Completing the square for a sextic potential in five dimensions

(a) A particle in five dimensions has H = −∇² + V with V = r⁶/4 + r⁴ + r²/4 (ħ²/2m = 1). E₀ is its lowest energy with angular momentum ℓ = 2. Bound E₀ from below by factorizing H, and from above by a trial state.
(b) As in (a), with V = r⁶/2 + r⁴ + r²/4.
(c) As in (a), with V = r⁶ + r⁴ + r²/4.

Bounds are rounded outwards (lower ones down, upper ones up). Gaps, and the percentages by which bounds miss, come from the rounded numbers as printed.

(a) Writing ψ = r²Yf(r), with Y a spherical harmonic, makes f a radial function in 9 dimensions, with ∇²f = f″ + 8f′/r and weight r⁸.

For real W(r), integrating ‖f′ + Wf‖² by parts gives H = A†A + U, with A = d/dr + W and U = V + div W − W², where div W = W′ + 8W/r (it is enough to treat f that vanish near r = 0). As A†A ≥ 0, E₀ ≥ inf U, and a number lies under U if the difference can be written with no negative term.

With W = ar, U = r⁶/4 + r⁴ + (1/4 − a²)r² + 9a, and inf U is largest near a = 2.50. For W = 5r/2,
  div W = 45/2 and W² = 25r²/4
  U = r⁶/4 + r⁴ − 6r² + 45/2
  U − 131/8 = r⁶/4 + r⁴ − 6r² + 49/8 = (1/4)r²(r² − 2)² + 2(r² − 7/4)² ≥ 0
so E₀ ≥ 131/8 > 16.37.

Upper bound. The mean energy of any trial state is at least E₀. The state f = e^(−ar²/2) has ⟨rⁿ⁺²⟩/⟨rⁿ⟩ = (n + 9)/(2a), and kinetic energy 9a/2. So ⟨H⟩ = 9a/2 + 1287/(32a³) + 99/(4a²) + 9/(8a), which has a minimum near a = 2.77, and a = 11/4 gives E₀ ≤ 99/8 + 234/121 + 36/11 + 9/22 = 17415/968 < 18.00.

So 16.37 ≤ E₀ ≤ 18.00, a gap of 9.2% of the height above the bottom of the well. Numerically (uncertified) E₀ ≈ 17.792. On the same scale the lower bound misses it by 8.0%, and the upper by 1.2%. In the numerical state, ⟨A†A⟩ makes up 15% of E₀ − 131/8 and ⟨U − 131/8⟩ the other 85%.

(b) With W = ar, U = r⁶/2 + r⁴ + (1/4 − a²)r² + 9a, and inf U is largest near a = 2.75. For W = 5r/2,
  div W = 45/2 and W² = 25r²/4
  U = r⁶/2 + r⁴ − 6r² + 45/2
  U − 87/5 = r⁶/2 + r⁴ − 6r² + 51/10 = (r² − 4/3)²(r²/2 + 1/3) + 2(r² − 3/2)² + 1/135 ≥ 0
so E₀ ≥ 87/5 = 17.4.

Upper bound. The state f = e^(−ar²/2) has ⟨rⁿ⁺²⟩/⟨rⁿ⟩ = (n + 9)/(2a), and kinetic energy 9a/2. So ⟨H⟩ = 9a/2 + 1287/(16a³) + 99/(4a²) + 9/(8a), which has a minimum near a = 3.08, and a = 3 gives E₀ ≤ 27/2 + 143/48 + 11/4 + 3/8 = 941/48 < 19.605.

A more flexible state does better. Take f = (1 + 8r²/3)φ with φ = e^(−2r²), so that f′/φ = 4r/3 − 32r³/3. Averaging over the normalized φ², ⟨rⁿ⁺²⟩/⟨rⁿ⟩ = (n + 9)/8, so ⟨r²⟩ = 9/8, ⟨r⁴⟩ = 99/64, ⟨r⁶⟩ = 1287/512, ⟨r⁸⟩ = 19305/4096 and ⟨r¹⁰⟩ = 328185/32768. Then
  norm = ⟨64r⁴/9 + 16r²/3 + 1⟩ = 11 + 6 + 1 = 18
  kinetic = ⟨1024r⁶/9 − 256r⁴/9 + 16r²/9⟩ = 286 − 44 + 2 = 244
  potential = ⟨32r¹⁰/9 + 88r⁸/9 + 137r⁶/18 + 7r⁴/3 + r²/4⟩ = 36465/1024 + 23595/512 + 19591/1024 + 231/64 + 9/32 = 53615/512
and E₀ ≤ (244 + 53615/512)/18 = 178543/9216 < 19.374.

So 17.400 ≤ E₀ ≤ 19.374, a gap of 10% of the height above the bottom of the well. Numerically (uncertified) E₀ ≈ 19.3286. On the same scale the lower bound misses it by 10%, and the upper bounds 19.605 and 19.374 by 1.4% and 0.23%. In the numerical state, ⟨A†A⟩ makes up 28% of E₀ − 87/5 and ⟨U − 87/5⟩ the other 72%.

(c) With W = ar, U = r⁶ + r⁴ + (1/4 − a²)r² + 9a, and inf U is largest near a = 3.09. For W = 3r,
  div W = 27 and W² = 9r²
  U = r⁶ + r⁴ − 35r²/4 + 27
  U − 97/5 = r⁶ + r⁴ − 35r²/4 + 38/5 = r²(r² − 3/2)² + 4(r² − 11/8)² + 3/80 ≥ 0
so E₀ ≥ 97/5 = 19.4.

Upper bound. The state f = e^(−ar²/2) has ⟨rⁿ⁺²⟩/⟨rⁿ⟩ = (n + 9)/(2a), and kinetic energy 9a/2. So ⟨H⟩ = 9a/2 + 1287/(8a³) + 99/(4a²) + 9/(8a), which has a minimum near a = 3.49, and a = 7/2 gives E₀ ≤ 63/4 + 1287/343 + 99/49 + 9/28 = 14985/686 < 21.845.

A more flexible state does better. Take f = (1 + 3r²)φ with φ = e^(−9r²/4), so that f′/φ = 3r/2 − 27r³/2. Averaging over the normalized φ², ⟨rⁿ⁺²⟩/⟨rⁿ⟩ = (n + 9)/9, so ⟨r²⟩ = 1, ⟨r⁴⟩ = 11/9, ⟨r⁶⟩ = 143/81, ⟨r⁸⟩ = 715/243 and ⟨r¹⁰⟩ = 12155/2187. Then
  norm = ⟨9r⁴ + 6r² + 1⟩ = 11 + 6 + 1 = 18
  kinetic = ⟨729r⁶/4 − 81r⁴/2 + 9r²/4⟩ = 1287/4 − 99/2 + 9/4 = 549/2
  potential = ⟨9r¹⁰ + 15r⁸ + 37r⁶/4 + 5r⁴/2 + r²/4⟩ = 12155/243 + 3575/81 + 5291/324 + 55/18 + 1/4 = 55303/486
and E₀ ≤ (549/2 + 55303/486)/18 = 94355/4374 < 21.572.

So 19.400 ≤ E₀ ≤ 21.572, a gap of 10% of the height above the bottom of the well. Numerically (uncertified) E₀ ≈ 21.5085. On the same scale the lower bound misses it by 9.8%, and the upper bounds 21.845 and 21.572 by 1.6% and 0.30%. In the numerical state, ⟨A†A⟩ makes up 20% of E₀ − 97/5 and ⟨U − 97/5⟩ the other 80%.